A rational local energy for a quadratic-plus-octic potential in four dimensions

(a) A particle in four dimensions has H = −∇² + V with V = r⁸/2 − r² (ħ²/2m = 1). E₀ is its lowest energy with angular momentum ℓ = 1. Bound E₀ by Barta's inequality, with a polynomial factor in the positive function, and by a trial state.
(b) As in (a), with V = r⁸/2 − 2r².

Bounds are rounded outwards (lower ones down, upper ones up). Gaps and percentages come from the rounded numbers as printed.

(a) Writing ψ = rYf(r), with Y a spherical harmonic, makes f a radial function in 6 dimensions, with ∇²f = f″ + 5f′/r and weight r⁵.

If f > 0 and U = Hf/f, the energy of any gf is ∫f²(g′² + Ug²) with the same weight, so E₀ ≥ inf U.

Take f = φ = e^(−r²). Then
  f′/φ = −2r
  ∇²f/φ = 4r² − 12
  U = r⁸/2 − 5r² + 12
  U − 41/6 = r⁸/2 − 5r² + 31/6 = (r² − 4/3)²(r⁴/2 + 4r²/3 + 575/234) + (49/234)(r² − 41/21)² ≥ 0
so E₀ ≥ 41/6 > 6.83.

Take f = (1 + 2r²/3)φ with φ = e^(−4r²/3). Then
  f′/φ = −16r³/9 − 4r/3
  ∇²f/φ = 128r⁴/27 − 32r²/3 − 8
  U = (r¹⁰/3 + r⁸/2 − 146r⁴/27 + 29r²/3 + 8)/(1 + 2r²/3)
  (2r² + 3)(U − 15/2) = r¹⁰ + 3r⁸/2 − 146r⁴/9 + 14r² + 3/2 = r²(r² − 4/3)²(r⁴ + 25r²/6 + 28/3) + (34/27)(r² − 35/34)² + 76/459 ≥ 0
so E₀ ≥ 15/2 = 7.5.

Take f = (1 + r² + 5r⁴/4)φ with φ = e^(−17r²/8). Then
  f′/φ = −85r⁵/16 + 3r³/4 − 9r/4
  ∇²f/φ = 1445r⁶/64 − 901r⁴/16 + 249r²/16 − 27/2
  U = (5r¹²/8 + r¹⁰/2 + r⁸/2 − 1525r⁶/64 + 885r⁴/16 − 265r²/16 + 27/2)/(1 + r² + 5r⁴/4)
  (5r⁴ + 4r² + 4)(U − 17/2) = 5r¹²/2 + 2r¹⁰ + 2r⁸ − 1525r⁶/16 + 715r⁴/4 − 401r²/4 + 20 = (r² − 5/3)²[(r² − 1/2)²(5r⁴/2 + 27r²/5 + 144/5) + 72511r⁶/10000 + 4793r⁴/1000] + 5467r¹⁰/30000 + 671r⁸/9000 ≥ 0
so E₀ ≥ 17/2 = 8.5.

Upper bound. The mean energy of any trial state is at least E₀. The state f = e^(−ar²/2) has ⟨rⁿ⁺²⟩/⟨rⁿ⟩ = (n + 6)/(2a), and kinetic energy 3a. So ⟨H⟩ = 3a + 180/a⁴ − 3/a, which has a minimum near a = 2.93, and a = 3 gives E₀ ≤ 9 + 20/9 − 1 = 92/9 < 10.23.

A more flexible state does better. Take f = (1 + 3r²)φ with φ = e^(−2r²), so that f′/φ = 2r − 12r³. Averaging over the normalized φ², ⟨rⁿ⁺²⟩/⟨rⁿ⟩ = (n + 6)/8, so ⟨r²⟩ = 3/4, ⟨r⁴⟩ = 3/4, ⟨r⁶⟩ = 15/16, ⟨r⁸⟩ = 45/32, ⟨r¹⁰⟩ = 315/128 and ⟨r¹²⟩ = 315/64. Then
  norm = ⟨9r⁴ + 6r² + 1⟩ = 27/4 + 9/2 + 1 = 49/4
  kinetic = ⟨144r⁶ − 48r⁴ + 4r²⟩ = 135 − 36 + 3 = 102
  potential = ⟨9r¹²/2 + 3r¹⁰ + r⁸/2 − 9r⁶ − 6r⁴ − r²⟩ = 2835/128 + 945/128 + 45/64 − 135/16 − 9/2 − 3/4 = 1059/64
and E₀ ≤ (102 + 1059/64)/(49/4) = 7587/784 < 9.68.

So 8.50 ≤ E₀ ≤ 9.68, a gap of 12% of the height above the bottom of the well (10.1). Numerically (uncertified) E₀ ≈ 9.493. On the same scale the lower bounds 6.83, 7.50 and 8.50 miss it by 26%, 20% and 9.8%, and the upper bounds 10.23 and 9.68 by 7.3% and 1.9%.

(b) Take f = φ = e^(−r²). Then
  f′/φ = −2r
  ∇²f/φ = 4r² − 12
  U = r⁸/2 − 6r² + 12
  U − 11/2 = r⁸/2 − 6r² + 13/2 = (1/2)(r⁴ − 2)² + 2(r² − 3/2)² ≥ 0
so E₀ ≥ 11/2 = 5.5.

Take f = (1 + 2r²/3 + 5r⁴/3)φ with φ = e^(−13r²/6). Then
  f′/φ = −65r⁵/9 + 34r³/9 − 3r
  ∇²f/φ = 845r⁶/27 − 2392r⁴/27 + 389r²/9 − 18
  U = (5r¹²/6 + r¹⁰/3 + r⁸/2 − 935r⁶/27 + 2356r⁴/27 − 407r²/9 + 18)/(1 + 2r²/3 + 5r⁴/3)
  (5r⁴ + 2r² + 3)(U − 73/10) = 5r¹²/2 + r¹⁰ + 3r⁸/2 − 935r⁶/9 + 4055r⁴/18 − 2254r²/15 + 321/10 = (r² − 1/2)²[(r² − 7/4)²(5r⁴/2 + 49r²/4 + 1267/32) + 97r²/144 + 2485/4608] + 2(r² − 7/8)² + 181r²/1440 + 691/5760 ≥ 0
so E₀ ≥ 73/10 = 7.3.

Upper bound. The state f = e^(−ar²/2) has ⟨rⁿ⁺²⟩/⟨rⁿ⟩ = (n + 6)/(2a), and kinetic energy 3a. So ⟨H⟩ = 3a + 180/a⁴ − 6/a, which has a minimum near a = 2.86, and a = 3 gives E₀ ≤ 9 + 20/9 − 2 = 83/9 < 9.23.

A more flexible state does better. Take f = (1 + 4r²)φ with φ = e^(−2r²), so that f′/φ = 4r − 16r³. Averaging over the normalized φ², ⟨rⁿ⁺²⟩/⟨rⁿ⟩ = (n + 6)/8, so ⟨r²⟩ = 3/4, ⟨r⁴⟩ = 3/4, ⟨r⁶⟩ = 15/16, ⟨r⁸⟩ = 45/32, ⟨r¹⁰⟩ = 315/128 and ⟨r¹²⟩ = 315/64. Then
  norm = ⟨16r⁴ + 8r² + 1⟩ = 12 + 6 + 1 = 19
  kinetic = ⟨256r⁶ − 128r⁴ + 16r²⟩ = 240 − 96 + 12 = 156
  potential = ⟨8r¹² + 4r¹⁰ + r⁸/2 − 32r⁶ − 16r⁴ − 2r²⟩ = 315/8 + 315/32 + 45/64 − 30 − 12 − 3/2 = 411/64
and E₀ ≤ (156 + 411/64)/19 = 10395/1216 < 8.55.

So 7.30 ≤ E₀ ≤ 8.55, a gap of 13% of the height above the bottom of the well (9.83). Numerically (uncertified) E₀ ≈ 8.331. On the same scale the lower bounds 5.50 and 7.30 miss it by 29% and 10%, and the upper bounds 9.23 and 8.55 by 9.1% and 2.2%.